An image state above a dielectric film in a pressing field

A film of thickness d = 2 and permittivity 3 lies on a metal, so v = 0.125/z + 0.1875Σ (−0.5)ⁿ⁻¹/(z + 2n) over n ≥ 1. In atomic units H = −½ d²/dz² + V on the continuum z > 0, with a hard wall at 0 and V = −v + 0.0002z. Enclose E, the third level.

Bounds are rounded outwards (lower ones down, upper ones up), and coefficients so as to raise the parabola. Gaps and percentages come from the printed numbers.

Near 0, v ≈ 0.125/z + 0.07602, and far out v ≈ 0.25/z − (1/6)/z². Since V ≥ −0.25/z, the Coulomb level with two nodes, n = 3, gives E ≥ −0.25²/(2·3²) = −1/288. V is concave in z², so it lies below the parabola −0.003671 + 0.000003555z² that touches at z = 45. Its frequency is ω = √0.00000711, so E ≤ −0.003671 + 5.5ω ≤ 0.010995.

Some values, each from the unrounded v:
z | z·v | V | parabola
1 | 0.174 | −0.173 | −0.00367
4 | 0.216 | −0.0533 | −0.00361
9 | 0.233 | −0.0241 | −0.00338
20 | 0.242 | −0.00810 | −0.00225
30 | 0.245 | −0.00215 | −4.72e-4
40 | 0.246 | 0.00185 | 0.00202
60 | 0.247 | 0.00788 | 0.00913
90 | 0.248 | 0.0152 | 0.0251
200 | 0.249 | 0.0388 | 0.139

Temple's E ≥ ⟨H⟩ − variance/(ρ − ⟨H⟩) needs a floor ρ under all but three levels. Counting nodes in a staircase below V gives ρ = 0.01062.

Lehmann's and Ritz's bounds from z (1 + (α − 0.125)z)exp(−αz), with a geometric sequence of α chosen afresh in each row. The moments (uncertified) are Ritz's, and the variance is that of the mixture with the highest Temple bound. Gaps are relative to the last ⟨v⟩.
functions | first α | ratio | ⟨z⟩ | ⟨v⟩ | variance | lower | upper | gap/⟨v⟩ | seconds, given the α
3 | 0.11 | 1.2 | 42.2 | 0.00900 | 2.0e-6 | 0.00560 | 0.00605 | 0.044 | 0.05
4 | 0.08 | 1.2 | 39.1 | 0.00969 | 1.4e-6 | 0.00565 | 0.00584 | 0.019 | 0.03
5 | 0.05 | 1.3 | 37.5 | 0.0104 | 9.4e-7 | 0.00564 | 0.00579 | 0.015 | 0.03
7 | 0.1 | 1.2 | 37.2 | 0.0102 | 1.1e-7 | 0.0057479 | 0.0057577 | 9.6e-4 | 0.04
10 | 0.09 | 1.2 | 37.2 | 0.0102 | 3.5e-9 | 0.00575445 | 0.00575494 | 4.8e-5 | 0.05
14 | 0.08 | 1.2 | 37.2 | 0.0102 | 6.4e-11 | 0.005754850 | 0.005754864 | 1.4e-6 | 0.07
19 | 0.03 | 1.2 | 37.2 | 0.0102 | 4.6e-12 | 0.00575486045 | 0.00575486137 | 9.0e-8 | 0.09

So 0.00575486045 ≤ E ≤ 0.00575486137. Half of the variance comes from z < 63 with three functions, and from z < 20 with 19. Relative to ⟨v⟩, the earlier lower bound falls short of the best upper one by 90% (Coulomb).

Varying d:
d | parabola | lower | upper
0.7 | 0.010941 | 0.005258 | 0.005259
1.4 | 0.01097 | 0.005556 | 0.005557
2 | 0.010995 | 0.005754 | 0.005755
2.8 | 0.011024 | 0.005970 | 0.005971
5.6 | 0.011129 | 0.006498 | 0.006499